Enclosing the natural occupation numbers of phospholide

Phospholide, C₄H₄P⁻, is the planar ring P–CH–CH–CH–CH, numbered 1 to 5 in that order. The ring atoms lie on a circle in the yz plane, with z pointing from its centre to P1 and numbers increasing from +z towards +y, and outside bonds are radial. Its bonds, and their symmetric copies, are P1–C2 = 1.77, C2–C3 = 1.41, C3–C4 = 1.41 and C–H = 1.09 Å. Ĥ is the Coulomb Hamiltonian of 6 π electrons (38 more are frozen) in 5 orbitals: π₁² π₂² π₃² of Hartree–Fock (RHF) in cc-pVDZ, and the 2 virtual π combinations closest to the STO-3G space. Its rounded integrals define a finite-basis problem, not the continuum one. Energies are in mEh, with totals counted from E(RHF) = −494.510 Eh. The Fock levels are π₁ −271 (26% each on C3 and C4), π₂ −97 (37% each on C2 and C5), π₃ −58 (55% on P1), π₄ 465 (32% on P1) and π₅ 565 (37% each on C3 and C4). Percentages are uncertified weights of orbitals on atoms and, below, of vectors in excitations i → a of the RHF determinant (only the largest are listed).

ψ is the lowest of 28 ¹A₁ states (in C₂v), and n₁ ≥ … ≥ n₅ are the eigenvalues of its spin-summed one-electron density matrix. Given sharp floors L under its energy and β under the next level, bound them from the energies E and occupations of trial states φ: the normalized Møller–Plesset wavefunctions through a given order. Bounds are rounded outwards. Widths are taken from the printed bounds; other table entries, intermediate steps and diagnostics use unrounded values.

As an exception, sums of occupations come from their rounded bounds. The margin (±) from Weyl's inequality is rounded up.

The second ¹A₁ level (72% π₃ → π₄), rounded down, is β = 252. A verified Cholesky factorization of Ĥ − β plus a rank-one term proves that only ψ lies below it (this step needs the whole matrix, and is not timed below). A converged Temple bound gives L ≈ −40.1312. By Eckart, the angle between φ and ψ has sin²θ ≤ (E − L)/(β − L). Half of any orbital's occupation is a probability, sin²α, and no measurement separates two states by more than their angle, so α moves by at most θ. By min–max this holds for each n_k.

Order 2 lies 1.1099 above L, so θ ≤ arcsin √(1.1099/292.131) ≈ 0.06168. Its n₄ = 0.0403 has α = 0.1425, so ψ's lies between 2 sin²(0.1425 − θ) and 2 sin²(0.1425 + θ), in [0.013, 0.083]. Its n₃ = 1.9662 has α = 1.4405, so ψ's lies between 2 sin²(1.4405 − θ) and 2 sin²(1.4405 + θ), in [1.927, 1.991]. Weyl's inequality with the trace distance gives only n₄ = 0.0403 ± 0.124, which does not even prove it positive. The last column divides by the uncertified true n₄ = 0.0549.
φ | dimension | ms to find φ | E − L | θ ≤ | true θ (uncertified) | n₃ of φ | of ψ | n₄ of φ | of ψ | width/n₄
RHF | 1 | <0.1 | 40.1 | 0.380 | 0.22 | 2 | [1.725, 2] | 0 | [0, 0.275] | 5.0
order 1 | 16 | 0.3 | 6.23 | 0.147 | 0.089 | 1.9814 | [1.884, 2] | 0.0222 | [0, 0.125] | 2.3
order 2 | 28 | 0.4 | 1.11 | 0.0617 | 0.038 | 1.9662 | [1.927, 1.991] | 0.0403 | [0.013, 0.083] | 1.3
order 3 | 28 | 0.5 | 0.204 | 0.0265 | 0.016 | 1.9589 | [1.942, 1.973] | 0.0491 | [0.034, 0.067] | 0.60
order 4 | 28 | 0.6 | 0.0395 | 0.0117 | 0.0074 | 1.9558 | [1.948, 1.963] | 0.0528 | [0.045, 0.061] | 0.29
order 6 | 28 | 0.7 | 0.00186 | 0.00253 | 0.0018 | 1.9540 | [1.9524, 1.9555] | 0.0547 | [0.0530, 0.0564] | 0.062
order 8 | 28 | 0.9 | 0.000113 | 0.000622 | 0.00046 | 1.9537 | [1.95333, 1.95409] | 0.0549 | [0.05449, 0.05531] | 0.015

With order 8's θ ≤ 0.000622:
occupation | φ's natural orbital | in φ | α | in ψ
n₁ | 61% π₁ | 1.98011 | 1.47090 | [1.97985, 1.98036]
n₂ | 61% π₃ | 1.96723 | 1.44243 | [1.96690, 1.96755]
n₃ | 100% π₂ | 1.95371 | 1.41806 | [1.95333, 1.95409]
n₄ | 100% π₄ | 0.05490 | 0.16644 | [0.05449, 0.05531]
n₅ | 100% π₅ | 0.04406 | 0.14898 | [0.04369, 0.04443]

The weak occupations, from n₄ on, add up to [0.0981, 0.0998], while 6 less the others gives [0.0980, 0.1000]. Between 0.02 and 1.98, a common rule for choosing active orbitals, lie n₂ to n₅, and n₁ remains undecided. Lowering L by 0.1 would widen n₄ to [0.043, 0.068], by 1 to [0.023, 0.100] and by 10 to [0, 0.235].